The order of the low levels of LiHe₂H⁶⁺ (line, R = 0.8 bohr)

Two electrons move in the continuum around fixed nuclei: Li, He(1), H and He(2) lie on a line in that order, with spacing R, where R = 0.8. In atomic units Ĥ = h₁ + h₂ + 1/r₁₂, with h = −∇²/2 − 3/r_Li − 2/r_He(1) − 1/r_H − 2/r_He(2). Energies omit the nuclear repulsion, 2·2/0.8 + 6/0.8 + 3/1.6 + 4/1.6 + 6/2.4 = 19.375. The point group is C∞v, of whose rotations about the z axis only multiples of 45° are used to sort the states. Levels are numbered 1¹Σ⁺, 2¹Σ⁺, … in each sector. How much of their order can be proved?

Bounds are rounded outwards (lower ones down, upper ones up). Gaps come from the printed numbers.

The states of h below −1.56 are counted by the eigenvalues above 1 of its Birman–Schwinger kernel. Expanding that in 2024 Sturmians, with a bound on the rest, shows that eigenvalue number 29 is at most 0.976, so there are only 28: 10×σ + 5×π + 3×δ + φ. Gaussian orbitals |i⟩ approximate those, and 2×π + 3×σ more allow for correlation. Bounds on their residuals prove h ≥ Σ eᵢ|i⟩⟨i| − 1.56(1 − P), where P projects on all 35. These are the main ones used below, with their radius about the centre of charge, their mean inverse distance from each kind of centre (which shows where they sit) and their e:

orbital | √⟨r²⟩ | ⟨1/r_Li⟩ | ⟨1/r_He(1)⟩ | ⟨1/r_H⟩ | ⟨1/r_He(2)⟩ | e
1σ | 0.923 | 2.55 | 1.82 | 0.83 | 0.49 | −8.929
2σ | 0.994 | 1.32 | 1.46 | 1.54 | 1.02 | −6.711
3σ | 1.33 | 0.93 | 1.23 | 1.16 | 1.71 | −5.430
1π | 1.26 | 0.92 | 1.04 | 0.80 | 0.55 | −4.381
4σ | 1.7 | 0.83 | 0.88 | 0.64 | 0.60 | −3.598
2π | 1.7 | 0.69 | 0.70 | 0.77 | 0.71 | −3.259
5σ | 1.7 | 0.73 | 0.81 | 1.14 | 0.85 | −3.186

Without repulsion a configuration has its bare energy, the sum of its e. A state with an electron outside P is only known to lie above −8.929 − 1.56 = −10.489, a ceiling on every bound from these orbitals. Bazley's projection restores part of the repulsion: by Cauchy–Schwarz, 1/r₁₂ is at least the operator that is (Q r₁₂ Q)⁻¹ on a set Q of configurations and 0 elsewhere, so that replacement lowers every level. Here Q holds all 1225 products, and the true Ĥ in the same space gives upper bounds (40 s). Each gap is relative to the level's distance below the one-electron ion at −8.924.

level | leading configuration (uncertified) | its bare energy | lower | upper | gap
1¹Σ⁺ | (1σ)² 96% | −8.929 − 8.929 = −17.858 | −16.383 | −16.265 | 1.6%
1³Σ⁺ | 1σ 2σ 96% | −8.929 − 6.711 = −15.640 | −14.870 | −14.850 | 0.34%
2¹Σ⁺ | 1σ 2σ 80% | −8.929 − 6.711 = −15.640 | −14.598 | −14.528 | 1.2%
2³Σ⁺ | 1σ 3σ 96% | −8.929 − 5.430 = −14.359 | −13.658 | −13.626 | 0.68%
3¹Σ⁺ | 1σ 3σ 79% | −8.929 − 5.430 = −14.359 | −13.396 | −13.249 | 3.4%
1³Π | 1σ 1π 97% | −8.929 − 4.381 = −13.310 | −12.513 | −12.490 | 0.64%
4¹Σ⁺ | (2σ)² 94% | −6.711 − 6.711 = −13.422 | −12.440 | −12.364 | 2.2%
1¹Π | 1σ 1π 93% | −8.929 − 4.381 = −13.310 | −12.419 | −12.371 | 1.4%
3³Σ⁺ | 1σ 4σ 97% | −8.929 − 3.598 = −12.527 | −11.861 | −11.838 | 0.79%
5¹Σ⁺ | 1σ 4σ 90% | −8.929 − 3.598 = −12.527 | −11.784 | −11.730 | 1.9%
2³Π | 1σ 2π 95% | −8.929 − 3.259 = −12.188 | −11.580 | −11.554 | 0.99%
2¹Π | 1σ 2π 91% | −8.929 − 3.259 = −12.188 | −11.544 | −11.498 | 1.8%
4³Σ⁺ | 1σ 5σ 83% | −8.929 − 3.186 = −12.115 | −11.517 | −11.489 | 1.1%

The same calculation puts every other level at −11.484 or above, so exactly 5·1 + 2·2 + 4·3 + 2·6 = 33 states lie lower, counting each level's spin and spatial degeneracy. The proved order is 1¹Σ⁺ < 1³Σ⁺ < 2¹Σ⁺ < 2³Σ⁺ < 3¹Σ⁺ < 1³Π < {4¹Σ⁺, 1¹Π} < 3³Σ⁺ < 5¹Σ⁺ < 2³Π < {2¹Π, 4³Σ⁺}, with overlapping enclosures in braces. Repulsion puts 1³Π below 4¹Σ⁺, although 1σ 1π starts 0.112 above (2σ)².

Separate Temple–Lehmann bounds with correlated Gaussians narrow 1¹Σ⁺ to [−16.273971, −16.273843], 1³Σ⁺ to [−14.851608, −14.851218], 2³Σ⁺ to [−13.6302, −13.6287] and 1³Π to [−12.49393, −12.49247].

Where one configuration makes up at least half of both a triplet and a singlet of the same symmetry, the best of these enclosures test Hund's rule. The means are those of the pure configuration in each spin:

configuration | levels | ⟨r₁₂⟩ | ⟨1/r₁₂⟩ | singlet − triplet | lower level
1σ 2σ | 1³Σ⁺, 2¹Σ⁺ | 1.42, 1.13 | 0.829, 1.35 | [0.253218, 0.323608] | triplet
1σ 3σ | 2³Σ⁺, 3¹Σ⁺ | 1.74, 1.65 | 0.716, 0.990 | [0.2327, 0.3812] | triplet
1σ 1π | 1³Π, 1¹Π | 1.38, 1.25 | 0.856, 1.04 | [0.07347, 0.12293] | triplet
1σ 4σ | 3³Σ⁺, 5¹Σ⁺ | 1.66, 1.63 | 0.707, 0.854 | [0.054, 0.131] | triplet
1σ 2π | 2³Π, 2¹Π | 1.87, 1.84 | 0.649, 0.710 | [0.010, 0.082] | triplet